Choosing operators to bound an ionization energy: one empty orbital and four lone pairs of methyl isocyanate with its C3–O bond stretched to 2.40 Å

Methyl isocyanate (C₂H₃NO, SMILES CN=C=O, with its heavy atoms numbered from the left), with its C3–O bond stretched from 1.16 to 2.40 Å. Its heavy atoms lie in the xy plane. We keep 8 electrons in 5 localized RHF/6-31G orbitals, and freeze the other 22. Filled in the mean field: 1 = s(O), 2 = p(O), 3 = pz(O), 4 = sp(C3). Empty: 5 = p′(O).

Let a_p and b_p remove an up and a down electron from orbital p, and E_pq = a_p†a_q + b_p†b_q. Then H = Σ h_pq E_pq + ½ Σ (pq|rs) (E_pq E_rs − δ_qr E_ps) is defined by these rounded integrals, with h_pq = h_qp and (pq|rs) = (qp|rs) = (rs|pq). Any others are set to zero. That can drop small repulsion integrals, apart from their mean field, which we add to h. With that and the rounding, this H is only a model of the active space. Energies are in millihartree.
h11 = −5287, h22 = −4619, h33 = −4620, h44 = −2782, h55 = −4599, h14 = −70, h15 = 95, h45 = 390
(11|11) = 796, (11|22) = 767, (11|33) = 767, (11|44) = 274, (11|55) = 758, (22|22) = 795, (22|33) = 716, (22|44) = 269, (22|55) = 709, (33|33) = 796, (33|44) = 269, (33|55) = 709, (44|44) = 626, (44|55) = 307, (55|55) = 780
(12|12) = 156, (13|13) = 156, (14|14) = 5, (15|15) = 152, (23|23) = 40, (24|24) = 2, (25|25) = 39, (34|34) = 2, (35|35) = 39, (45|45) = 36
(11|14) = 2, (11|15) = 3, (11|45) = −90, (22|14) = 3, (22|15) = −5, (22|45) = −82, (33|14) = 3, (33|15) = −5, (33|45) = −82, (44|15) = −44, (44|45) = 75, (55|14) = 5, (55|15) = −10, (55|45) = −86
(12|24) = 2, (12|25) = −4, (13|34) = 2, (13|35) = −4, (14|15) = −27, (14|45) = −3, (15|45) = −2, (24|25) = −7, (34|35) = −7

Let E₁ be the lowest energy of this finite-basis H for 8 electrons with total spin 0 (sector 1), and E₂ that for 7 electrons with total spin 1/2 (sector 2), in the same orbitals. To bound E₂ − E₁ we need both energies from both sides. ⟨H⟩ is linear in the moments γ_pq = ⟨E_pq⟩ and Γ(pq|rs) = ⟨E_pq E_rs⟩ − δ_qr γ_ps, the spin-free one- and two-electron reduced density matrices (RDMs). As H is real, we can take the state to be real, with γ_pq = γ_qp and Γ(pq|rs) = Γ(rs|pq) = Γ(qp|sr). Minimizing ⟨H⟩ over all values of the moments that meet a chosen set of necessary conditions is a semidefinite program, and gives a lower bound (the variational 2-RDM method, or bootstrap).

Our operators are the excitations E_pq, the triplet excitations M_pq = √6 b_p†a_q, the singlet pairs S_pq = b_q a_p + b_p a_q, the triplet pairs T_pq = √6 a_q a_p, the hole pairs S† and T†, and c_p = √2 a_p and c†. The square roots only clear fractions. Averaging a state over all directions of its spin leaves γ and Γ unchanged, so we always do so, for trial states too. Then γ and Γ determine the averages of our operators' products. Normal ordering gives
⟨E_pq†E_rs⟩ = δ_pr γ_qs + Γ(qp|rs)
⟨M_pq†M_rs⟩ = 3δ_pr γ_qs − Γ(qp|rs) − 2Γ(qs|rp)
⟨S_pq†S_rs⟩ = Γ(pr|qs) + Γ(ps|qr)

The N-representability conditions that we impose are:
- Sum rules, two for the number of electrons and one for the total spin: in sector 1, Σ γ_pp = 8, Σ_r Γ(pq|rr) = 7γ_pq and Σ_r Γ(pr|rq) = −2γ_pq, and in sector 2, Σ γ_pp = 7, Σ_r Γ(pq|rr) = 6γ_pq and Σ Γ(pq|qp) = −12.
- Box bounds: 0 ≤ γ_pp ≤ 2, 0 ≤ Γ(pp|qq) ≤ 4, and any other γ is within ±1 and Γ within ±2.
- ⟨A†A⟩ ≥ 0 for each single operator A above.
- The square O†O has ⟨O†O⟩ ≥ 0 for every real combination O of the operators in a chosen basis, so that their moment matrix ⟨A†B⟩ is positive semidefinite. It has a block for each type of operator, and the constant 1 counts as type E. Complete blocks give the P (S, T), Q (S†, T†) and G (E, M) conditions. With only two holes, as in sector 1, Q alone would already be exact.

This H is small enough to diagonalize, so we do that first. To make a trial state for each sector, we take the main kets of its exact lowest state, and optimize and round their amplitudes. Each trial state, which we don't normalize, gives an upper bound. In its kets, pq creates the singlet pair a_p†b_q† + a_q†b_p†, pp creates a_p†b_p†, and a lone p creates a_p†.
ψ₁ = 100|11 22 33 44⟩ − 25|11 22 44 55⟩ − 25|11 33 44 55⟩ − 5|22 33 44 55⟩ − 2|11 22 33 55⟩
Its energy is U₁ ≈ −20105.064, and its correlation energy, counted from its first ket, is 28. The orbitals hold 2.00, 1.89, 1.89, 2.00 and 0.23 electrons, each rounded separately.

ψ₂ = 50|11 22 44 3⟩ − 50|11 22 45 3⟩ − 20|11 22 35 4⟩ − 11|11 22 55 3⟩ − 4|11 44 55 3⟩ − 3|14 22 55 3⟩ − 3|22 44 55 3⟩ − 2|13 22 44 5⟩
Its energy is U₂ ≈ −19706.404. The orbitals hold 1.99, 2.00, 1.00, 1.37 and 0.64 electrons. We also solve each sector with complete blocks beforehand, and use those bounds and the exact energies to decide when to stop.

Each sector's gap is its U minus its lower bound, a gain is a rise of that bound, and the window on E₂ − E₁ is the sum of the two gaps. We use one basis for both sectors. We start with these operators in the basis:
Complete blocks: S†, T†
The bounds are then −20105.183 and −19742.8.

At each step we look for single operators or groups of up to three that would rule out either sector's minimizer, and shortlist them by cheap estimates that use the trial states. We try each candidate by solving both sectors again, and keep the one that narrows the window most per operator. Those that we show or work through are picked afterwards: the winner, the best for each sector alone, and a sample that favours the better ones. We give each with the lowest eigenvalue that its block would have at each sector's minimizer. It can gain only where that is negative. Choices are made before rounding, and ties or very near ties are broken arbitrarily. Gains, losses and computed bounds follow from the rounded gaps, so a very small gain or loss shows as zero. Moments, matrix entries, weights and other diagnostics are each rounded from unrounded values, so they can disagree in the last digits, or show as zero when small. Numbers are computed in floating point unless they are called proved. Proved bounds are rounded outwards, and their differences come from the printed numbers. By the minimizer we mean the optimal moments, taken near their analytic centre if they aren't unique.

The dual solution is a certificate: it writes ⟨H⟩ as the bound plus nonnegative terms, such as weighted squares. A term's slack is its value in ψ, so the slacks add up to the gap and show where the bound, or ψ, falls short. In a tight certificate, an operator's square can therefore have a large weight only if the operator nearly annihilates ψ. A certificate's split into squares isn't unique, so squares that we quote in different places can come from different splits.

Step 1. The gaps are 0.119 and 36.4. We try 10 candidates, and show 6.
The minimizer in sector 2 has Γ(33|44) = 1.88 (1.37 in ψ₂) and Γ(44|45) = −0.90 (−0.62 in ψ₂; coefficient 150 in ⟨H⟩, counting every term with this moment). For A = E44, B = E45 and C = E33,
⟨A†A⟩ = γ44 + Γ(44|44) = 1.69
⟨A†B⟩ = γ45 + Γ(44|45) = −1.59, ⟨B†B⟩ = γ55 + Γ(45|54) = 1.39
⟨A†C⟩ = Γ(33|44) = 1.88, ⟨B†C⟩ = Γ(33|45) = −0.92, ⟨C†C⟩ = γ33 + Γ(33|33) = 2.52
So O = A + 0.7B − 0.4C has ⟨O†O⟩ = −0.44, against 0.45 in ψ₂.
add | eigenvalue in sector 1 | in sector 2 | gain in sector 1 | in sector 2
E33, E44, E45 | 0.0009 | −0.27 | 0.000 | 6.4
E44, E45, E54 | 0.0001 | −0.35 | 0.000 | 6.6
M44, M54, M55 | 0 | −0.79 | 0.000 | 3.3
M54, M55 | 0 | −0.45 | 0.000 | 0.7
S44, S45 | 0.23 | −0.73 | 0.000 | 13.9
S44, S45, S55 | 0.23 | −0.82 | 0.000 | 15.7
We keep S44 and S45. To see why S45 and S44 go together, note that S45|11 22 45 3⟩ = S44|11 22 44 3⟩ and S45|11 22 35 4⟩ = −0.5 S44|11 22 44 3⟩. In ψ₂, |11 22 45 3⟩, |11 22 35 4⟩ and |11 22 44 3⟩ have amplitudes −50, −20 and 50, so they cancel in S45 + 0.8 S44. Its square averages to 0.028 in ψ₂, against 1.0 for S45 alone. The new certificate in sector 2 has S44 in the square of S45 + 0.87 S44, with weight 19, and its cross terms with S44 supply 67 of the coefficient 150 of Γ(44|45) in ⟨H⟩.

Step 2. The gaps are 0.119 and 22.47. We try 10 candidates, and show 5.
The minimizer in sector 2 has Γ(44|45) = −0.74 (−0.62 in ψ₂; coefficient 150 in ⟨H⟩), Γ(45|55) = 0.06 (0.14 in ψ₂; coefficient −172 in ⟨H⟩), Γ(55|55) = 0 (0.05 in ψ₂), Γ(44|44) = 0.86, Γ(44|55) = 0.77, Γ(45|45) = −0.20 and Γ(45|54) = 0.52. For O = S55 + 0.7 S44 + 0.6 S45,
⟨O†O⟩ = 2Γ(55|55) + 0.98Γ(44|44) + 0.36[Γ(44|55) + Γ(45|54)] + 2.8Γ(45|45) + 2.4Γ(45|55) + 1.68Γ(44|45) = 0.00 + 0.84 + 0.46 − 0.56 + 0.14 − 1.24 = −0.36, against 0.045 in ψ₂.
add | eigenvalue 1 | eigenvalue 2 | gain 1 | gain 2
S11 | 0.23 | −0.0014 | 0.000 | 0.05
S14 | 0.23 | −0.016 | 0.000 | 0.48
S22 | 0.23 | −0.00089 | 0.000 | 0.01
S33 | 0.23 | −0.00086 | 0.000 | 0.01
S55 | 0.23 | −0.19 | 0.000 | 1.74
We keep S55, which takes a singlet pair from p′(O).

Step 3. The gaps are 0.119 and 20.73. We try 9 candidates, and show 6.
Sector 1. Terms with most slack, taking at most one from each block: the square of S14† − 0.56 S45† − 0.27 S44† − 0.07 S15† + … with weight 310 has 0.119.
Sector 2. Slack in each block or other part of the certificate, leaving out any that rounds to zero: single operators 3.9, S 0.6, S† 5.4, T† 10.8.
Sector 2. Terms with most slack: the square of T34† + 0.62 T13† − 0.39 T35† with weight 13 has 7; the square of S11† − 0.79 S14† + 0.53 S44† + 0.3 S33† + … with weight 86 has 2.9.
The minimizer in sector 2 has Γ(44|55) = 0.76 (0.61 in ψ₂) and Γ(45|54) = 0.50 (0.39 in ψ₂; coefficient 36 in ⟨H⟩). For A = M45 and B = M54,
⟨A†A⟩ = 3γ55 − 2Γ(44|55) − Γ(45|54) = 0
⟨A†B⟩ = −3Γ(45|45) = 0.67, ⟨B†B⟩ = 3γ44 − 2Γ(44|55) − Γ(45|54) = 2.22
So O = A − 0.3B has ⟨O†O⟩ = −0.20, against 0.23 in ψ₂.
add | eigenvalue 1 | eigenvalue 2 | gain 1 | gain 2
M33, M44, M54 | 0 | −0.39 | 0.000 | 3.18
M44, M54 | 0.0002 | −0.34 | 0.000 | 3.07
M45, M54 | 0.0002 | −0.19 | 0.000 | 1.11
S14 | 0.23 | −0.028 | 0.000 | 0.76
S22 | 0.23 | −0.0035 | 0.000 | 0.04
S33 | 0.23 | −0.0034 | 0.000 | 0.04
We keep M44 and M54. Note that M44|11 22 45 3⟩ = −M54|11 22 44 3⟩. These kets have amplitudes −50 and 50 in ψ₂, so they cancel in M44 − M54. Its square averages to 0.57 in ψ₂, against 1.8 for M44 alone. The new certificate in sector 2 has M54 in the square of M44 − 0.84 M54, with weight 6.4, and its cross terms with M54 supply 32 of the coefficient 150 of Γ(44|45) in ⟨H⟩.

Step 4. The gaps are 0.119 and 17.66. We try 18 candidates, and show 6.
The minimizer in sector 2 has Γ(24|42) = −0.62 (−1.37 in ψ₂; coefficient 2 in ⟨H⟩) and Γ(33|44) = 2.00 (1.37 in ψ₂). For A = M44, B = M54, C = M22 and D = M33,
⟨A†A⟩ = 3γ44 − 3Γ(44|44) = 1.65
⟨A†B⟩ = −3Γ(44|45) = 1.97, ⟨B†B⟩ = 3γ44 − 2Γ(44|55) − Γ(45|54) = 2.36
⟨A†C⟩ = −Γ(22|44) − 2Γ(24|42) = −0.77, ⟨B†C⟩ = −Γ(22|45) − 2Γ(24|52) = −0.16, ⟨C†C⟩ = 3γ22 − 3Γ(22|22) = 1.71
⟨A†D⟩ = −Γ(33|44) − 2Γ(34|43) = −0.77, ⟨B†D⟩ = −Γ(33|45) − 2Γ(34|53) = −0.16, ⟨C†D⟩ = −Γ(22|33) − 2Γ(23|32) = 0.14, ⟨D†D⟩ = 3γ33 − 3Γ(33|33) = 1.71
So O = A − 0.7B + 0.3C + 0.3D has ⟨O†O⟩ = −0.41, against 0.36 in ψ₂.
add | eigenvalue 1 | eigenvalue 2 | gain 1 | gain 2
M11 | 0 | −0.024 | 0.000 | 0.61
M14 | 0 | −0.093 | 0.000 | 1.66
M22, M33 | 0 | −0.25 | 0.000 | 4.88
M51 | 0.0002 | −0.0088 | 0.000 | 0.09
S14, S15, S22 | 0.23 | −0.037 | 0.000 | 0.77
S22 | 0.23 | −0.0035 | 0.000 | 0.04
We keep M22 and M33.

Step 5. The gaps are 0.119 and 12.78. We try 16 candidates, and show 8.
The minimizer in sector 2 has Γ(11|44) = 2.80 (2.73 in ψ₂) and Γ(15|44) = 0.07 (−0.01 in ψ₂; coefficient −88 in ⟨H⟩). For A = M14, B = M44 and C = M54,
⟨A†A⟩ = 3γ44 − 2Γ(11|44) − Γ(14|41) = 0.003
⟨A†B⟩ = −3Γ(14|44) = −0.067, ⟨B†B⟩ = 3γ44 − 3Γ(44|44) = 1.68
⟨A†C⟩ = −Γ(14|45) − 2Γ(15|44) = −0.206, ⟨B†C⟩ = −3Γ(44|45) = 1.91, ⟨C†C⟩ = 3γ44 − 2Γ(44|55) − Γ(45|54) = 2.52
So O = A − 0.3B + 0.3C has ⟨O†O⟩ = −0.046, against 0.081 in ψ₂.
add | eigenvalue 1 | eigenvalue 2 | gain 1 | gain 2
M14 | 0 | −0.074 | 0.000 | 1.19
M14, M41, M51 | 0 | −0.12 | 0.000 | 2.38
M41 | 0 | −0.0022 | 0.000 | 0.04
M45 | 0 | −0.019 | 0.000 | 0.44
M55 | 0 | −0.0030 | 0.000 | 0.04
S15 | 0.23 | −0.000041 | 0.000 | 0.00
S22 | 0.23 | −0.0036 | 0.000 | 0.03
S33 | 0.23 | −0.0035 | 0.000 | 0.02
We keep M14, which moves an electron from sp(C3) to s(O) and flips its spin. Since M14 puts an electron into the nearly full s(O), it nearly annihilates ψ₂, and its square averages to only 0.012 there. The new certificate in sector 2 has M14 in the square of M14 − 0.93 M44 + 0.69 M54 − 0.26 M22 + …, with weight 13, and its cross terms with M14 supply −35 of the coefficient −88 of Γ(15|44) in ⟨H⟩.

Step 6. The gaps are 0.119 and 11.59. We try 15 candidates, and show 8.
Sector 2. Terms with most slack: the square of M14 − 0.93 M44 + 0.69 M54 − 0.26 M22 + … with weight 13 has 4.6; the square of S11† + 0.28 S33† − 0.27 S14† + 0.19 S15† + … with weight 155 has 1.8; the square of T13† − 0.18 T34† + 0.04 T35† with weight 128 has 1.1.
The minimizer in sector 2 has Γ(11|44) = 2.80 (2.73 in ψ₂) and γ14 = 0.043 (0.035 in ψ₂; coefficient −140 in ⟨H⟩). For A = M11 and B = M14,
⟨A†A⟩ = 3γ11 − 3Γ(11|11) = 0
⟨A†B⟩ = 3γ14 − 3Γ(11|14) = 0.023, ⟨B†B⟩ = 3γ44 − 2Γ(11|44) − Γ(14|41) = 0.018
So O = A − 0.7B has ⟨O†O⟩ = −0.023, against 0.0063 in ψ₂.
add | eigenvalue 1 | eigenvalue 2 | gain 1 | gain 2
M11 | 0 | −0.027 | 0.000 | 1.04
M41 | 0 | −0.0033 | 0.000 | 0.10
M41, M45, M51 | 0 | −0.051 | 0.000 | 1.67
M45 | 0 | −0.018 | 0.000 | 0.49
M45, M51, M55 | 0 | −0.051 | 0.000 | 1.30
M55 | 0 | −0.0068 | 0.000 | 0.12
S11, S14, S15 | 0.23 | −0.025 | 0.000 | 0.49
S15 | 0.23 | −0.000028 | 0.000 | 0.00
We keep M11, which flips the spin in s(O).

Step 7. The gaps are 0.119 and 10.55. We try 14 candidates, and show 6.
The minimizer in sector 2 has Γ(45|55) = 0.06 (0.14 in ψ₂; coefficient −172 in ⟨H⟩). For A = S45, B = S44, C = S55 and D = S22,
⟨A†A⟩ = Γ(44|55) + Γ(45|54) = 1.015
⟨A†B⟩ = 2Γ(44|45) = −1.2598, ⟨B†B⟩ = 2Γ(44|44) = 1.669
⟨A†C⟩ = 2Γ(45|55) = 0.1241, ⟨B†C⟩ = 2Γ(45|45) = −0.319, ⟨C†C⟩ = 2Γ(55|55) = 0.273
⟨A†D⟩ = 2Γ(24|25) = −0.119, ⟨B†D⟩ = 2Γ(24|24) = 0.034, ⟨C†D⟩ = 2Γ(25|25) = −0.149, ⟨D†D⟩ = 2Γ(22|22) = 1.80
So O = A + 0.9B + 0.6C + 0.1D has ⟨O†O⟩ = −0.016, against 0.055 in ψ₂.
add | eigenvalue 1 | eigenvalue 2 | gain 1 | gain 2
M15 | 0 | −0.0020 | 0.000 | 0.05
M15, M45 | 0 | −0.027 | 0.000 | 1.15
M15, M45, M55 | 0 | −0.033 | 0.000 | 1.57
M45 | 0 | −0.017 | 0.000 | 0.39
S11 | 0.23 | −0.0022 | 0.000 | 0.05
S22 | 0.23 | −0.0082 | 0.000 | 0.07
We keep M15 and M45.

Step 8. The gaps are 0.119 and 9.40. We try 12 candidates, and show 6.
Sector 2. Slack by part: single operators 0.3, M 4.2, S 0.5, S† 2.7, T† 1.7.
add | eigenvalue 1 | eigenvalue 2 | gain 1 | gain 2
M55 | 0 | −0.013 | 0.000 | 0.42
S14 | 0.23 | −0.0095 | 0.000 | 0.20
S14, S22 | 0.23 | −0.020 | 0.000 | 0.30
S14, S22, S33 | 0.056 | −0.031 | 0.000 | 0.54
S14, S33 | 0.23 | −0.020 | 0.000 | 0.30
S22, S33 | 0.056 | −0.021 | 0.000 | 0.33
We keep M55, which flips the spin in p′(O).

With 12 operators added, the gaps are 0.119 and 8.98. We stop here, because little is left to gain in this way. Complete blocks would leave 0.119 and 7.59. This is what each of the earlier choices is now worth:
operators | loss in sector 1 if removed | in sector 2
S44, S45 | 0.000 | 16.79
S55 | 0.000 | 2.74
M44, M54 | 0.000 | 8.26
M22, M33 | 0.000 | 5.41
M14 | 0.000 | 0.65
M11 | 0.000 | 1.61
M15, M45 | 0.000 | 1.48

The sum-of-squares certificate for the conditions that we chose, rounded to rational numbers and verified in exact arithmetic, proves E₁ ≥ −20105.184. These are some of its main squares:
weight | operator | slack
363 | S11† + 0.11 S22† + 0.11 S33† + 0.1 S55† + … | 0.001
358 | S44† + 0.23 S45† + … | 0.010
345 | S15† + 0.06 S45† + … | 0.0002
21 | M45 + 0.11 M15 + … | 0.004
Note that S11†|22 33 44 55⟩ = S55†|11 22 33 44⟩. These kets have amplitudes −5 and 100 in ψ₁, so they cancel in S11† + 0.05 S55†. Its square averages to 0 in ψ₁, against 0.0089 for S11† alone.

The sum-of-squares certificate for the conditions that we chose, rounded to rational numbers and verified in exact arithmetic, proves E₂ ≥ −19715.39. These are some of its main squares:
weight | operator | slack
197 | S44† + 0.32 S45† − 0.03 S55† + … | 0.02
58 | M11 + 0.78 M15 − 0.77 M14 + 0.25 M44 + … | 1.7
19 | M14 + 0.85 M15 + 0.6 M44 − 0.47 M54 + … | 1.9
9.0 | S45 + 0.92 S44 + 0.69 S55 | 0.4
Note that S44†|11 22 55 3⟩ = −S45†|11 22 45 3⟩. These kets have amplitudes −11 and −50 in ψ₂, so they cancel in S44† + 0.22 S45†. Its square averages to 0.0030 in ψ₂, against 0.075 for S44† alone.

With the trial states, we have proved −20105.19 ≤ E₁ ≤ −20105.06 and −19715.39 ≤ E₂ ≤ −19706.40, and so 389.67 ≤ E₂ − E₁ ≤ 398.79. In particular, sector 1 is the lower. This holds for this rounded H, and is not a bound for the real molecule. Our earlier diagonalization gave E₂ − E₁ ≈ 398.17.